Two-sided bounds for a Dirac particle in an inverse square root

In the continuum in two dimensions (ħ = c = 1, unit mass), the radial Dirac equations are G′ + κG/r = (1 + E − V)F and F′ − κF/r = (1 − E + V)G, with V = −0.1/√r. Bound the lowest level above −1 for κ = −1/2, κ = −3/2 and κ = 1/2. Errors are relative to the binding energy 1 − E.

Bounds are rounded outwards (lower ones down, upper ones up). Errors come from the printed numbers.

Eliminating F shows that Q = ∫[(G′ + κG/r)²/(1 + E − V) + (1 − E + V)G²] dr vanishes on an eigenfunction. Its denominator is positive for E > −1, as V ≤ 0. Completing the square with any guess y(r) for −F/G gives Q ≥ ∫(1 + y²)(L − E)G² dr, where L = V + (1 − y² + y′ − 2κy/r)/(1 + y²). So E ≥ inf L. Since Q falls as E rises, any G with Q < 0 at a trial energy under 1 puts a level below it (Talman's minimax). Averages are taken in G². From a simple start, and with coefficients from convex optimization, each step adds the term that does best and can be rounded and proved in interval arithmetic, with near ties going to the shorter formula. A few of the others, picked by rank, are compared with it, using unrounded and uncertified optima. The tables give L at a few radii, the lower bound's error, and the time to round and prove it. Errors are measured from the middle of a validated node count's interval.

Take κ = −1/2.
1. With y = 0.09, L = V + (0.9919 + 0.09/r)/1.0081 ≥ 0.9559, tightest at r ≈ 3.2.
2. Adding r/(2 + r) removes 89% of the error. That gain would be 96% as large with 1/(5 + r) and 45% with 1/(20 + r). With y = 0.026 + 0.076r/(2 + r), y′ + y/r = 0.026/r + 0.076(4 + r)/(2 + r)² and L ≥ 0.9615, tightest at r ≈ 4.8.
3. Adding e^(−0.5r) removes 65% of the error. That gain would be 97% as large with r/√(400 + r²) and 45% with r e^(−0.5r). With y = −0.01 + 0.1236r/(2 + r) + 0.0329e^(−0.5r), y′ + y/r = −0.01/r + 0.1236(4 + r)/(2 + r)² + 0.01645(2/r − 1)e^(−0.5r) and L ≥ 0.96196, tightest at r ≈ 3.6 and 10.
4. Adding r/(0.25 + r²) removes 63% of the error. That gain would be 93% as large with r e^(−2r) and 32% with r e^(−0.05r). With y = −0.012 + 0.125r/(2 + r) + 0.0292e^(−0.5r) + 0.0035r/(0.25 + r²), y′ + y/r = −0.012/r + 0.125(4 + r)/(2 + r)² + 0.0146(2/r − 1)e^(−0.5r) + 0.028/(1 + 4r²)² and L ≥ 0.962113, tightest at r ≈ 3.3 and 9.8.
A node count gives 0.9622044 < E < 0.9622045.
step | L(0.5) | L(2.2) | L(5) | L(9.5) | L(20) | error | time
1 | 1.0211 | 0.9571 | 0.9571 | 0.9609 | 0.9660 | 17% | 10 ms
2 | 0.96173 | 0.96232 | 0.96151 | 0.96233 | 0.96474 | 1.9% | 70 ms
3 | 0.96258 | 0.96222 | 0.96201 | 0.96198 | 0.96247 | 0.65% | 0.2 s
4 | 0.962450 | 0.962187 | 0.962157 | 0.962115 | 0.962661 | 0.24% | 0.3 s
G = √r e^(−0.16r) has ⟨V⟩ = −√2 √π/50 ≈ −0.0501326 and ⟨0.16²/(1.96259 − V)⟩ ≈ 0.0127211, whose sum is below −0.03741, so E ≤ 0.96259 (1.0%). G = √r e^(−0.181√(r² + 4)) has ⟨V⟩ ≈ −0.05041432 and ⟨(0.181r/√(4 + r²))²/(1.962258 − V)⟩ ≈ 0.01267207, whose sum is below −0.037742, so E ≤ 0.962258 (0.14%). The Schrödinger equation gives about 0.9622419, rest mass included, which only the node count excludes.

Take κ = −3/2.
1. With y = 0.06, L = V + (0.9964 + 0.18/r)/1.0036 ≥ 0.9788, tightest at r ≈ 13.
2. Adding r/(10 + r) removes 97% of the error. That gain would be 94% as large with e^(−0.1r). With y = 0.0254 + 0.054r/(10 + r), y′ + 3y/r = 0.0762/r + 0.054(40 + 3r)/(10 + r)² and L ≥ 0.979897, tightest at r ≈ 5.6 and 18.
3. Adding e^(−0.1r) removes 69% of the error. That gain would be 75% as large with r e^(−0.05r). With y = 0.008 + 0.07724r/(10 + r) + 0.0157e^(−0.1r), y′ + 3y/r = 0.024/r + 0.07724(40 + 3r)/(10 + r)² + 0.00157(30/r − 1)e^(−0.1r) and L ≥ 0.979922, tightest at r ≈ 6.0, 15 and 38.
A node count gives 0.9799331 < E < 0.9799332.
step | L(4) | L(9) | L(15) | L(24) | L(40) | error | time
1 | 0.9877 | 0.9794 | 0.9790 | 0.9799 | 0.9815 | 5.6% | 10 ms
2 | 0.979993 | 0.979923 | 0.979903 | 0.979924 | 0.980157 | 0.18% | 0.1 s
3 | 0.979988 | 0.979928 | 0.979923 | 0.979927 | 0.979923 | 0.056% | 0.2 s
G = r^(3/2) e^(−0.12r) has ⟨V⟩ = −√6 √π/160 ≈ −0.0271350 and ⟨0.12²/(1.98004 − V)⟩ ≈ 0.0071744, whose sum is below −0.01996, so E ≤ 0.98004 (0.53%). G = r^(3/2) e^(−0.135√(r² + 64)) has ⟨V⟩ ≈ −0.02678939 and ⟨(0.135r/√(64 + r²))²/(1.979945 − V)⟩ ≈ 0.00673381, whose sum is below −0.020055, so E ≤ 0.979945 (0.059%).

Take κ = 1/2.
1. With y = −0.09, L = V + (0.9919 + 0.09/r)/1.0081 ≥ 0.9559, tightest at r ≈ 3.2.
2. Adding 1/(0.5 + r) removes 99% of the error. That gain would be 98% as large with r/(2 + r). With y = 0.07 − 1.199/(0.5 + r), y′ − y/r = −0.07/r + 2.398(1 + 4r)/(r(1 + 2r)²) and L ≥ 0.97955, tightest at r ≈ 15.
3. Adding r e^(−0.1r) removes 63% of the error. That gain would be 99% as large with r/√(25 + r²). With y = 0.076 − 1.205/(0.5 + r) − 0.00162r e^(−0.1r), y′ − y/r = −0.076/r + 2.41(1 + 4r)/(r(1 + 2r)²) + 0.000162r e^(−0.1r) and L ≥ 0.97974, tightest at r ≈ 12 and 28.
A node count gives 0.9798513 < E < 0.9798514.
step | L(4) | L(8.9) | L(15) | L(24) | L(40) | error | time
1 | 0.9562 | 0.9604 | 0.9641 | 0.9672 | 0.9704 | 119% | 10 ms
2 | 0.97998 | 0.97985 | 0.97955 | 0.97982 | 0.98065 | 1.5% | 0.1 s
3 | 0.97981 | 0.97977 | 0.97975 | 0.97975 | 0.97983 | 0.55% | 0.2 s
G = r^(3/2) e^(−0.12r) has ⟨V⟩ = −√6 √π/160 ≈ −0.02713505 and ⟨(2/r − 0.12)²/(1.979939 − V)⟩ ≈ 0.00707401, whose sum is below −0.020061, so E ≤ 0.979939 (0.44%). G = r^(3/2) e^(−0.129√(r² + 36)) has ⟨V⟩ ≈ −0.02686911 and ⟨(2/r − 0.129r/√(36 + r²))²/(1.979864 − V)⟩ ≈ 0.00673279, whose sum is below −0.020136, so E ≤ 0.979864 (0.063%).

Without the node counts, the best bounds above put E(−3/2) − E(−1/2) between 0.01766 and 0.01784, and E(1/2) − E(−3/2) between −0.00021 and −0.00005, which fixes the sign of this spin–orbit splitting.